Josephson array at offset charge 1/3 on the face-centred cubic lattice: moment bootstrap

On the infinite face-centred cubic lattice, each site has a phase θ and an integer charge n = −i∂/∂θ. A site has 12 neighbours. With ν = n − 1/3 and θ_ij = θ_i − θ_j,
H = ½ Σ ν_i² − 0.1 Σ_⟨ij⟩ cos θ_ij.
Bound the ground-state energy per site, e.

Bounds and proved ranges are rounded outwards (lower ends down, upper ends up). Gaps come from the rounded bounds.

A first lower bound is an uncertainty relation. Let C + iS = 0.1 Σ_j exp i(θ − θ_j) around a site, so that C² + S² ≤ 1.44. For A = ν − i(1/2)S, A†A ≥ 0 reads ν² ≥ ½C − ¼S². A site's energy is at least ½ν² − ½C ≥ (1/8)C² − ¼C − 0.18, so e ≥ −0.305. Using instead ν² ≥ 1/9 and C ≤ 1.2 gives −49/90.

Trial states give the upper bounds −0.1164 from a mean-field product with ⟨n⟩ = 0.33 and |⟨exp iθ⟩| = 0.72; −0.1176 from a product of clusters of 4 sites.

The bootstrap works with the moments of a large periodic lattice's ground state, which stays a ground state when averaged over the space group, complex conjugation and the global phase. Let 1 be a neighbour of site 0, with a prime for another such neighbour, and average over the choices. Products are Weyl-ordered. Then
e = ½⟨ν²⟩ − 0.6⟨cos(θ₀ − θ₁)⟩.
Minimizing this under constraints that the ground state obeys gives a lower bound. For any operators O, the matrix ⟨O†O′⟩ is positive (positivity), and ⟨[H, O]⟩ = 0 (stationarity). As no O can lower the energy, the matrix G(O, O′) = ½⟨O†[H, O′] + O′†[H, O]⟩ is positive too (stability). For example,
⟨[H, ν₀ exp i(θ₀ − θ₁)]⟩ = −0.05 − 0.55⟨cos(θ₁ − θ₁′)⟩ − ⟨ν₀ν₁ cos(θ₀ − θ₁)⟩ + ⟨ν₀² cos(θ₀ − θ₁)⟩ + 0.05⟨cos(2θ₀ − 2θ₁)⟩ + 0.55⟨cos(2θ₀ − θ₁ − θ₁′)⟩ = 0
G(exp(iθ), exp(iθ)) = 1/2 + ⟨ν⟩
G(exp(−iθ), exp(−iθ)) = 1/2 − ⟨ν⟩
G(exp i(θ₀ − θ₁), exp i(θ₀ − θ₁)) = 1

The first rung is positivity for the operators 1, ν₀, and ν_j and exp ±iθ_0j for the 12 neighbours j of site 0. Later rungs add stationarity and stability, which grow with the moments in use, and these groups of operators (not counting any that the first rung has):
phases (13 operators): exp iθ within one step
doubles (24 operators): exp 2iθ_ij on bonds at site 0
kicks (148 operators): exp iθ_i times 1, ν_i, ν_j or exp iθ_ij, and adjoints, on the same bonds
currents (48 operators): ν_i exp ±iθ_ij there
integers: ⟨O†N(N − 1)O′⟩ is positive for phase factors O, as N = n₀ or n₀ + n_j is a whole number
Each dual certificate is checked in interval arithmetic. Its residual is controlled by a priori bounds from ⟨ν²⟩ ≤ 1.4, which holds because e is at most the energy of n = 0.

Each row keeps the earlier constraints. Where there was a choice, the first column shows the gap that each candidate would leave, and the best was taken. Gaps to −0.1176 are relative to the best trial state's gain over the state n = 0, which is 1/18 + 0.1176 ≈ 0.1732.
gap if added | added | moments | largest matrix | e ≥ | gap | seconds (other candidates excluded)
– | first rung | 20 | 38 | −0.2134 | 55% | 0.02
phases 55%, doubles 39%, kicks 25%, currents 26%, integers 55%, stationarity 55%, stability 55% | kicks | 75 | 74 | −0.1617 | 25% | 0.2
phases 25%, doubles 25%, currents 25%, integers 25%, stationarity 25%, stability 25% | stationarity | 75 | 74 | −0.1606 | 25% | 0.2
phases 25%, doubles 25%, currents 24%, integers 25%, stability 25% | currents | 89 | 86 | −0.1586 | 24% | 0.3
phases 24%, doubles 22%, integers 21%, stability 24% | integers | 205 | 86 | −0.1547 | 21% | 0.4
phases 21%, doubles 20%, stability 21% | doubles | 219 | 110 | −0.1526 | 20% | 0.5
phases 20%, stability 20% | phases | 219 | 110 | −0.1526 | 20% | 0.5
– | stability | 232 | 110 | −0.1526 | 20% | 0.7
The last rung has 13 stationarity equations. Its gap is 25% without currents, 22% without integers, 21% without doubles and still 20% without any one of stationarity, kicks, stability or phases.

Some optimal moments of the first and last rungs follow. They are uncertified, and quantities at an optimum use their unrounded values. Extremizing a moment on the last rung, with the energy held below the best trial state's, proves a range for it. A dash marks a first-rung moment that isn't in e.
moment | first rung | last rung | proved range
⟨ν⟩ | – | −0.02 | −0.16 to 0.15
⟨ν²⟩ | 0.25 | 0.37 | 0.28 to 0.52
⟨cos(θ₀ − θ₁)⟩ | 0.57 | 0.56 | 0.43 to 0.63
⟨ν₀ν₁⟩ | – | −0.03 | −0.08 to 0.06
⟨cos(2θ₀ − 2θ₁)⟩ | – | 0.09 | 0.01 to 0.15
The mean charge ⟨n⟩ = ⟨ν⟩ + 1/3 is strictly between 0 and 1, which excludes a Mott insulator of integer filling. In all, −0.1526 ≤ e ≤ −0.1176. Fitted to the last rung's moments, the operator A ≈ ν₀ + 0.018 − 0.11i Σ_j sin θ_0j + 0.012i Σ_j sin 2θ_0j has ⟨A†A⟩ = 0.0033 before rounding, against 0.37 for its first term alone, so its square is a nearly tight constraint.

With kicks, stationarity, currents, integers and doubles added, at other Josephson couplings:
factor | e ≥ | trial state's e | ⟨ν⟩
1/4 | 0.0498 | 0.0537 | −0.34 to −0.11
1/2 | −0.003 | 0.018 | −0.30 to 0.16
2 | −0.528 | −0.493 | −0.27 to 0.27
4 | −1.414 | −1.357 | −0.34 to 0.34